A semiclassical series with a proved remainder for a deep well in two dimensions

(a) A particle in two dimensions has H = −∇² + V with V = g²F² and F = r⁵ + r³ + r (ħ²/2m = 1). E₀ is its lowest energy with angular momentum ℓ = 1. Enclose E₀ for every g > 0.
(b) As in (a), with F = r⁵ + r³ + 4r.

Bounds are rounded outwards (lower ones down, upper ones up). Percentage gaps come from the rounded numbers as printed.

(a) Writing ψ = re^(iθ)f(r) makes f a radial function in 4 dimensions, with ∇²f = f″ + 3f′/r and weight r³.

If exp(−∫W) decays, E₀ lies between the extremes of the local energy U = V + div W − W², where div W = W′ + 3W/r. With W = gF + W₁, U = g(div F − 2FW₁) + A, where A = div W₁ − W₁². F grows while the corrections stay bounded, so the decay is assured.

Here div F = 8r⁴ + 6r² + 4, which is 4 where F = 0. W₁ = r(4r² + 3)/((r² + r + 1)(r² − r + 1)) makes the bracket equal to that everywhere, and A = −(8r⁶ + 8r⁴ − 21r² − 12)/((r² + r + 1)²(r² − r + 1)²). Now
  (r² − r + 1)²(r² + r + 1)²(A + 3/2) = 3r⁸/2 − 5r⁶ − 7r⁴/2 + 24r² + 27/2 = (r² − 3)²(3r⁴/2 + 11r²/3 + 3/2) + r⁶/3 + 7r⁴/2 ≥ 0
  (r² − r + 1)²(r² + r + 1)²(12 − A) = 12r⁸ + 32r⁶ + 44r⁴ + 3r² ≥ 0
so 4g − 3/2 ≤ E₀ ≤ 4g + 12.

At three couplings, the last bounds on E₀ and their gap as a share of the energy itself are
g | lower | upper | numerical (uncertified) | gap
8 | 30.5 | 44.0 | 42.7 | 32%
32 | 126.5 | 140.0 | 139.7 | 9.7%
128 | 510.5 | 524.0 | 523.9 | 2.6%

(b) Here div F = 8r⁴ + 6r² + 16, which is 16 where F = 0. W₁ = r(4r² + 3)/(r⁴ + r² + 4) makes the bracket equal to that everywhere, and A = −(8r⁶ + 8r⁴ − 93r² − 48)/(r⁴ + r² + 4)². Now
  (r⁴ + r² + 4)²(A + 3/4) = 3r⁸/4 − 13r⁶/2 − 5r⁴/4 + 99r² + 60 = r²(r² − 6)²(3r²/4 + 5/2) + 7r⁴/4 + 9r² + 60 ≥ 0
  (r⁴ + r² + 4)²(25/6 − A) = 25r⁸/6 + 49r⁶/3 + 91r⁴/2 − 179r²/3 + 56/3 = (r² − 1/2)²(25r⁴/6 + 41r²/2 + 1559/24) + r²/6 + 233/96 ≥ 0
so 16g − 3/4 ≤ E₀ ≤ 16g + 25/6.

At three couplings, the last bounds on E₀ and their gap as a share of the energy itself are
g | lower | upper | numerical (uncertified) | gap
1/2 | 7.2 | 12.2 | 11.8 | 42%
2 | 31.2 | 36.2 | 35.6 | 14%
8 | 127.2 | 132.2 | 131.2 | 3.8%